A sum of squares for the transverse-field Ising model on an infinite chain with bonds up to third neighbours

Each site has a spin ½ with Pauli matrices X, Y, Z, and a string is a product of these. H is the sum of h over all shifts of the site numbers. Enclose the ground-state energy per site, e₀, for
  (a) h = 3Z₁Z₂ + Z₁Z₃ + Z₁Z₄ − 2X₁
  (b) h = −4Z₁Z₂ − 2Z₁Z₃ − Z₁Z₄ − 2X₁

Bounds are rounded outwards (lower ones down, upper ones up). Unless stated otherwise, percentages come from the rounded numbers as printed.

(a) Giving each term its own lowest eigenvalue, e₀ ≥ −7. The aim is to write the energy as a constant plus squares A†A, whose means cannot be negative. H is unchanged by shifts. Average the ground state over them, and write ≃ between operators that then have equal means. In A†A, two strings with real coefficients leave a cross term only if they commute, and a relative factor i reverses that. Take
  A₁ = 2 + Z₁Z₃ + 4Z₃Z₄ + Z₃Z₅ − 2iZ₃Y₄
    A₁†A₁ = 26 + 4Z₁Z₃ + 16Z₃Z₄ + 4Z₃Z₅ + 8Z₁Z₄ + 2Z₁Z₅ + 8Z₄Z₅ − 16X₄ ≃ 26 + 8Z₁Z₃ + 24Z₁Z₂ + 8Z₁Z₄ + 2Z₁Z₅ − 16X₁
  A₂ = 1 − Z₁Z₅
    A₂² = 2 − 2Z₁Z₅
Let W = A₁†A₁ + A₂², and compare it with the energy term by term:
operator | coefficient in W | in 8h
Z₁Z₂ | 24 | 24
Z₁Z₃ | 8 | 8
Z₁Z₄ | 8 | 8
X₁ | −16 | −16
Z₁Z₅ | 2 − 2 = 0 | 0
1 | 26 + 2 = 28 | 0
So 8h ≃ W − 28. As ⟨W⟩ ≥ 0, e₀ ≥ −7/2 = −3.5.

For an upper bound, take these blocks side by side (unnormalized, with Z = 1 on ↑), repeated every two sites:
  |↑⟩ + 6|↓⟩ on site 1, with ⟨X₁⟩ = 12/37, ⟨Z₁⟩ = −35/37
  6|↑⟩ + |↓⟩ on site 2, with ⟨X₂⟩ = 12/37, ⟨Z₂⟩ = 35/37
A term's mean is the product of its parts' means in the blocks. The terms of h and of its shift by 1 give e₀ ≤ [3·(−35/37)·(35/37) + (−35/37)·(−35/37) + (−35/37)·(35/37) − 2·(12/37) + 3·(35/37)·(−35/37) + (35/37)·(35/37) + (35/37)·(−35/37) − 2·(12/37)]/2 = −4563/1369 ≤ −3.3330.

Hence −3.5 ≤ e₀ ≤ −3.3330, a gap of 5.0% of the trial energy's depth below the spectrum's mean (at 0). A ring of 12 sites gives −3.344 (uncertified). Of the unrounded lower bound's slack in that ring, in shares rounded to add up, the squares in turn hold 79%, 21%.

(b) Term by term, e₀ ≥ −9. Average as before. Take
  A₁ = 5 − 5Z₁Z₃ − X₁ + iZ₁Y₃
    A₁†A₁ = 52 − 50Z₁Z₃ − 10X₁ − 10X₃ − 2Y₁Y₃ ≃ 52 − 50Z₁Z₃ − 20X₁ − 2Y₁Y₃
  A₂ = 6 − Z₁Z₄ − 3Z₃Z₄ − 2Z₄Z₅ − X₄ + iY₂Z₃ − iY₂Z₄
    A₂†A₂ = 53 − 12Z₁Z₄ − 38Z₃Z₄ − 24Z₄Z₅ − 12X₄ + 6Z₁Z₃ + 4Z₁Z₅ + 12Z₃Z₅ + 2Y₂Y₄ ≃ 53 − 12Z₁Z₄ − 62Z₁Z₂ − 12X₁ + 18Z₁Z₃ + 4Z₁Z₅ + 2Y₁Y₃
Let W = A₁†A₁ + A₂†A₂:
operator | in W | in 16h
Z₁Z₂ | −62 | −64
Z₁Z₃ | −50 + 18 = −32 | −32
Z₁Z₄ | −12 | −16
X₁ | −20 − 12 = −32 | −32
Y₁Y₃ | −2 + 2 = 0 | 0
Z₁Z₅ | 4 | 0
1 | 52 + 53 = 105 | 0
So 16h ≃ W − 105 − 2Z₁Z₂ − 4Z₁Z₄ − 4Z₁Z₅. As ⟨W⟩ ≥ 0 and no string's mean exceeds 1 in size, e₀ ≥ (−105 − 2 − 4 − 4)/16 = −115/16 = −7.1875.

For an upper bound, take the uniform mixture with Z₁Z₂ = Z₂Z₃ = 1, repeated every two sites. Only products of the fixed strings have nonzero means, so ⟨Z₁Z₃⟩ = ⟨Z₁Z₄⟩ = ⟨Z₂Z₄⟩ = ⟨Z₂Z₅⟩ = 1, ⟨X₁⟩ = ⟨X₂⟩ = 0. The terms of h and of its shift by 1 give e₀ ≤ [−4 − 2 − 1 − 4 − 2 − 1]/2 = −7.

Hence −7.1875 ≤ e₀ ≤ −7, a gap of 2.7% of the trial energy's depth below the spectrum's mean (at 0). A ring of 12 sites gives −7.143. The squares hold 23%, 48%, and the leftover terms 29%.